Free energy of a sixteen-vertex model on the square lattice

Each edge of the infinite square lattice is empty (0) or carries a bond (1). A vertex has Boltzmann weight 1 with two bonds at a right angle or four bonds; 3 with three bonds; and is otherwise forbidden. Bound κ = lim Z^(1/N), where Z sums these weights on a rectangle of N vertices, with the outgoing edges free. The free energy per vertex is −kT ln κ.

Bounds are rounded outwards (lower ones down, upper ones up), and the gaps between them come from the printed numbers.

Let λₙ and μₙ be the growth factors of Z per row on an open strip and on a cylinder, with rows of n vertices. Building Z column by column instead uses a matrix S that is symmetric, because the weights are mirror symmetric. Rayleigh's principle for S, with half of a strip as trial vector, gives κ^(n−m) ≥ λₙ/λₘ for even m < n, and tr Sⁿ gives κⁿ ≤ μₙ for even n (Calkin–Wilf).

Each growth factor is the top eigenvalue of a transfer matrix T, in which a row stands for the n edges that lead to the next. Rows equivalent under spatial symmetry form one class. Entry (i, j) sums the weights of all rows of class j that can follow one of class i. Rows that are forbidden, or that nothing can follow, are left out.

With no vertices a row is one free edge, so λ₀ = 2.
Strip of 1, on 0, 1: T = [0 5; 5 7], so λ₁ = (7 + √149)/2 ≈ 9.6033.
Strip of 2, on 00, 01, 11: T = [0 0 17; 0 17 19; 17 38 25] has the characteristic factor x³ − 42x² − 586x + 4913, so λ₂ ≈ 51.523.
Cylinder of 2, joined both ways round, on 00, 01, 11: T = [0 0 11; 0 11 9; 11 18 19] has the characteristic factor x³ − 30x² − 74x + 1331, so μ₂ ≈ 31.002.
Strip of 3, on 000, 001, 010, 011, 101, 111: T = [0 0 0 0 0 56; 0 0 0 56 0 64; 0 0 0 0 56 40; 0 56 0 40 64 64; 0 0 56 128 0 72; 56 128 40 128 72 88] maps (10, 17, 13, 26, 28, 48) to (2688, 4528, 3488, 6856, 7512, 12824), so 6856/26 ≤ λ₃ ≤ 2688/10. Numerically, λ₃ ≈ 266.43.
Cylinder of 3, on 000, 001, 011, 111: T = [0 0 0 36; 0 0 36 28; 0 36 56 36; 36 84 108 28] maps (5, 7, 12, 19) to (684, 964, 1608, 2596), so 1608/12 ≤ μ₃ ≤ 964/7. Numerically, μ₃ ≈ 135.64.
Strip of 4, on 0000, 0001, 0010, 0011, 0101, 0110, 0111, 1001, 1011, 1111: T = [0 0 0 0 0 0 0 0 0 185; 0 0 0 0 0 0 185 0 0 211; 0 0 0 0 0 0 0 0 185 139; 0 0 0 185 0 0 139 0 211 217; 0 0 0 0 185 0 139 0 211 153; 0 0 0 0 0 0 0 185 278 193; 0 185 0 139 139 0 193 211 370 235; 0 0 0 0 0 185 422 0 0 241; 0 0 185 211 211 139 370 0 241 243; 185 422 278 434 306 193 470 241 486 313] maps (7, 12, 9, 18, 15, 16, 29, 20, 30, 53) to (9805, 16548, 12917, 25192, 21245, 22269, 40179, 27971, 41691, 73970), so 16548/12 ≤ λ₄ ≤ 12917/9. Numerically, λ₄ ≈ 1394.1.
Cylinder of 4, on 0000, 0001, 0011, 0101, 0111, 1111: T = [0 0 0 0 0 119; 0 0 0 0 119 93; 0 0 119 0 186 127; 0 0 0 119 186 63; 0 119 186 93 317 117; 119 372 508 126 468 199] maps (3, 4, 7, 5, 10, 19) to (2261, 2957, 5106, 3652, 7636, 14492), so 5106/7 ≤ μ₄ ≤ 7636/10. Numerically, μ₄ ≈ 754.29.

Each eigenvalue lies between a Rayleigh quotient and the largest ratio (Tv)ᵢ/vᵢ of a positive vector (Collatz–Wielandt), and what follows uses those enclosures unrounded, or the exact values. The table skips some odd n, takes the best m, and gives the least gap so far in ln κ over the estimated entropy, Δ ≈ 0.828 per vertex.
n | m | κ ≥ | κ ≤ | gap/Δ | time
1 | 0 | 4.8016 | – | – | <0.01 s
2 | 0 | 5.0755 | 5.5680 | 11% | <0.01 s
3 | 2 | 5.1711 | – | 8.9% | <0.01 s
4 | 2 | 5.2016 | 5.2407 | 0.90% | <0.01 s
5 | 4 | 5.2124 | – | 0.65% | <0.01 s
6 | 4 | 5.2156 | 5.2196 | 0.093% | <0.01 s
8 | 6 | 5.21716 | 5.21758 | 0.0097% | <0.01 s
10 | 8 | 5.217315 | 5.217364 | 0.0011% | 0.01 s
12 | 10 | 5.2173315 | 5.2173375 | 0.00014% | 0.04 s
14 | 12 | 5.21733323 | 5.21733401 | 1.8×10⁻⁵% | 0.1 s
16 | 14 | 5.21733340 | 5.21733352 | 2.8×10⁻⁶% | 0.7 s

Parity matters here: λ₂/λ₁ = 5.365 exceeds κ and μ₃^(1/3) = 5.138 is below κ. The trial vector may also weight the states 0, 1 along each side of the strip: (3, 5) lifts √(λ₂/λ₀) from 5.0755 to 5.2142, and (3, 5) lifts √(λ₄/λ₂) from 5.20169 to 5.21723.

Altogether 1.651986428 ≤ ln κ ≤ 1.651986452. With all weights raised to the powers 1 ∓ 0.0005, μ₁₆ gives κ ≤ 5.21518359 and κ ≤ 5.21948465. As ln κ is convex in that power, chords to κ ≥ 5.21733340 bound its slope, the mean log weight per vertex: 0.82427 ≤ ⟨ln w⟩ ≤ 0.82449. So the entropy has 0.82749 ≤ ln κ − ⟨ln w⟩ ≤ 0.82772.